Exactly solvable pieces for the spin-1 Heisenberg model on a 1/4-depleted kagome lattice, J = (1/2, 1/3, 1/2, 1)

Spins 1 sit on an infinite kagome lattice with 1/4 of its sites removed. Its 2D cell has nine sites (A1 to A3, B1 to B6), and A2(0,−1) is A2 shifted by (0,−1) cells. Each cell's 15 bonds form four symmetry classes:
class 1, J₁ = 1/2: B1–B2, B3–B5, B4–B6 (making dimers)
class 2, J₂ = 1/3: A1–B4, A1–B6, A2–B3, A2–B5, A3–B1, A3–B2 (making three-site paths)
class 3, J₃ = 1/2: B1–B4, B2–B3, B5–B6 (making dimers)
class 4, J₄ = 1: A1–A2(0,−1), A1–A3(1,−1), A2–A3(1,0) (making triangles)
H = Σ J Sᵢ·Sⱼ counts each bond once, with ħ = 1. Bound the ground-state energy per site, e.

Decimal bounds are rounded outwards (lower ones down, upper ones up). Gaps and percentages come from the printed numbers.

Let cₖ be the mean of ⟨S·S⟩ over class k. The classes have 1/3, 2/3, 1/3 and 1/3 bonds per site, so e = (1/6)c₁ + (2/9)c₂ + (1/6)c₃ + (1/3)c₄. An operator inequality on a small piece, averaged over its symmetry copies, constrains c₁, c₂, c₃ and c₄ in any state. Minimizing e under such constraints gives a lower bound. A piece's sites are numbered as listed, and a sum of spins shares its letter with its quantum number.

Single bonds allow −2 ≤ c₁, c₂, c₃, c₄ ≤ 1, so e ≥ −16/9, with the optimum c = (−2, −2, −2, −2).

Stars.
(a) On the two-arm star {B1, B2, B4}, K = S₂+S₃ and T = S₁+K give S₁·K = (1/2)T(T+1) − (1/2)K(K+1) − 1, with minimum −3 at (K, T) = (2, 1) (next −2 at (1, 0), then −1 at (1, 1) and (2, 2)). Its bonds 1–2 (class 1) and 1–3 (class 3) give c₁ + c₃ ≥ −3, which the last optimum's −4 violates.
(b) On the three-arm star {A1, B4, A2(0,−1), A3(1,−1)}, K = S₂+S₃+S₄ and T = S₁+K give S₁·K = (1/2)T(T+1) − (1/2)K(K+1) − 1, with minimum −4 at (K, T) = (3, 2) (next −3 at (2, 1), then −2 at (1, 0)). Its bonds 1–2 (class 2) and 1–3, 1–4 (class 4) give c₂ + 2c₄ ≥ −4, which the last optimum's −6 violates.
(c) The three-arm star {B1, A3, B2, B4} has the levels of (b). Its bonds 1–3 (class 1), 1–2 (class 2) and 1–4 (class 3) give c₁ + c₂ + c₃ ≥ −4, which the last optimum's −6 violates.
By (a), (b) and (c), e = (1/9)(c₁ + c₃) + (1/6)(c₂ + 2c₄) + (1/18)(c₁ + c₂ + c₃) ≥ −1/3 − 2/3 − 2/9 = −11/9, now at c = (−1, −1, −2, −3/2).

Simplices.
(d) On the triangle {A1, A2(0,−1), A3(1,−1)}, T = S₁+S₂+S₃ gives S₁·S₂ + S₁·S₃ + S₂·S₃ = (1/2)T(T+1) − 3, with minimum −3 at T = 0 (next −2 at 1, then 0 at 2). Its three bonds of class 4 give 3c₄ ≥ −3, which the last optimum's −9/2 violates.
(e) The triangle {A1, B4, B6} has the levels of (d). Its bonds 2–3 (class 1) and 1–2, 1–3 (class 2) give c₁ + 2c₂ ≥ −3, which the last optimum's −3 just meets.
The new optimum also rests on a piece of an earlier kind.
(f) The two-arm star {B1, A3, B4} has the levels of (a). Its bonds 1–2 (class 2) and 1–3 (class 3) give c₂ + c₃ ≥ −3, which the last optimum's −3 just meets.
By (f), (c), (d) and (e), e = (1/36)(c₂ + c₃) + (5/36)(c₁ + c₂ + c₃) + (1/9)(3c₄) + (1/36)(c₁ + 2c₂) ≥ −1/12 − 5/9 − 1/3 − 1/12 = −19/18, now at c = (−1, −1, −2, −1).

Pieces with weighted inner bonds.
(g) On the tailed triangle {B1, B4, A3, B2}, K = S₃+S₄, L = S₂+K and T = S₁+L give 2S₁·L + S₃·S₄ = T(T+1) − L(L+1) + (1/2)K(K+1) − 4, with minimum −7 at (K, L, T) = (1, 2, 1) and (2, 3, 2) (next −6 at (0, 1, 0)). Its bonds 1–4 (class 1), 1–3, 3–4 (class 2) and 1–2 (class 3), counted with their weights, give 2c₁ + 3c₂ + 2c₃ ≥ −7, which the last optimum's −9 violates.
By (a), (d) and (g), e = (1/54)(c₁ + c₃) + (1/9)(3c₄) + (2/27)(2c₁ + 3c₂ + 2c₃) ≥ −1/18 − 1/3 − 14/27 = −49/54, now at c = (−4/3, −1/3, −5/3, −1).

Trial states give upper bounds.
Point the spins in a plane, with A1 at 0°, A2 at 180°, A3 at 30°, B1 at 285°, B2 at 135°, B3 at 300°, B4 at 105°, B5 at 75°, B6 at 255°, and turn them by 30° and 300° per cell along the two axes. Then c₁ = (1/3)cos 135° + (2/3)cos 150°, c₂ = (5/6)cos 105° + (1/6)cos 120°, c₃ = (1/3)cos 165° + (2/3)cos 180° and c₄ = cos 120°, so e ≤ −0.5333.
Put A3, B2, B4 and B5 down and A1, A2, B1, B3 and B6 up in every cell. Then 3 of 3, 3 of 6, 3 of 3 and 2 of 3 bonds are antiparallel, so c = (−1, 0, −1, −1/3) and e ≤ −4/9 < −0.4444.
On each antiparallel bond of class 1, 3 or 4, with i up and j down, now apply exp(−2iθ SˣᵢSʸⱼ), and write s = sin θ, u = cos θ. These gates commute, and a partner of spin S shortens a site's mean spin by u^(2S). Summing 2S over a site's partners gives m = 2 (A1, A2) and 4 (A3, B1, B2, B3, B4, B5, B6). With g = uᵐ⁻¹, a gated bond's ⟨S·S⟩ is multiplied by gᵢgⱼ + s(gᵢ + gⱼ), and any other's by u^(2S) for each partner that its ends don't share:
  c₁ = −u⁶ − 2su³
  c₂ = 0
  c₃ = −u⁶ − 2su³
  c₄ = 1/3 − (2/3)u⁴ − (2/3)su − (2/3)su³
At s = 0.3, c ≈ (−1.2744, 0, −1.2744, −0.5831) and e ≤ −0.6191.
Or isolate the triangle {A1, A2(0,−1), A3(1,−1)} and the bonds {B1, B2}, {B3, B5} and {B4, B6}, repeated in every cell. Rotation-averaged ground states make all other bonds vanish. On {A1, A2(0,−1), A3(1,−1)}, the levels are those of (d). So e ≤ (−3 − 3 × 1)/9 = −2/3 < −0.6666.

Each row keeps the pieces above it, except in the last column. Gaps run from the exact fractions above to the −2/3 of the product of pieces, relative to its magnitude.
pieces added | inequalities kept for these pieces (the strongest for each left side) | e ≥ | gap | e ≥ from these and single bonds
single bonds | 8 | −1.7778 | 167% | −1.7778
stars | 9 | −1.2223 | 83% | −1.2223
simplices | 2 | −1.0556 | 58% | −1.1112
pieces with weighted inner bonds | 37 | −0.9075 | 36% | −0.9207
The last column also rests on:
  c₁ − 2c₂ ≥ −2, from weights 1 (2–3) and −1 (1–2, 1–3) on the triangle {A1, B4, B6}
  4c₄ ≥ −4, from weights 2 (2–3) and 1 (1–2, 1–3) on the triangle {A1, A2(0,−1), A3(1,−1)}
  for simplices, e = (1/18)c₁ + (1/6)c₃ + (1/9)(3c₄) + (1/9)(c₁ + 2c₂) ≥ −1/9 − 1/3 − 1/3 − 1/3 = −10/9
  for pieces with weighted inner bonds, e = (1/126)c₃ + (1/126)(c₁ − 2c₂) + (1/12)(4c₄) + (5/63)(2c₁ + 3c₂ + 2c₃) ≥ −1/63 − 1/63 − 1/3 − 5/9 = −58/63
Of the inequalities kept in all rows together, 39 aren't printed above, as no bound in the table needs them.

So −0.9075 ≤ e ≤ −0.6666. The product of pieces, with c = (−2, 0, 0, −1), leaves slack 1 in (a), 0 in (d) and 3 in (g). Multiplied by 1/54, 1/9 and 2/27, that is 8%, 0% and 92% of the gap of 13/54. With e ≤ −2/3, single bonds and the lettered inequalities force c₂ ≤ 0.750; c₃ ≤ 0.667; −1.000 ≤ c₄ ≤ −0.277.

Varying J₁ alone also uses:
  c₁ + 2c₂ + 3c₄ ≥ −5, from weights 1 (1–2, 1–3, 1–4, 1–5, 2–3, 4–5) on the bow tie {A1, B4, B6, A2(0,−1), A3(1,−1)}
  c₁ + 4c₂ + 5c₄ ≥ −8, from weights 2 (1–2, 1–3, 1–4, 1–5) and 1 (2–3, 4–5) on the bow tie {A1, B4, B6, A2(0,−1), A3(1,−1)}
The bound is then a broken line:
J₁ | optimal c | e ≥
0 to 1/6 | (1, −1, −2, −1) | −8/9 + (1/3)J₁
1/6 to 4/9 | (−3/5, −3/5, −2, −1) | −4/5 − (1/5)J₁
4/9 to 1/2 | (−1, −1/3, −2, −1) | −20/27 − (1/3)J₁
1/2 to 5/6 | (−4/3, −1/3, −5/3, −1) | −37/54 − (4/9)J₁
5/6 to 2 | (−2, 0, −1, −1) | −1/2 − (2/3)J₁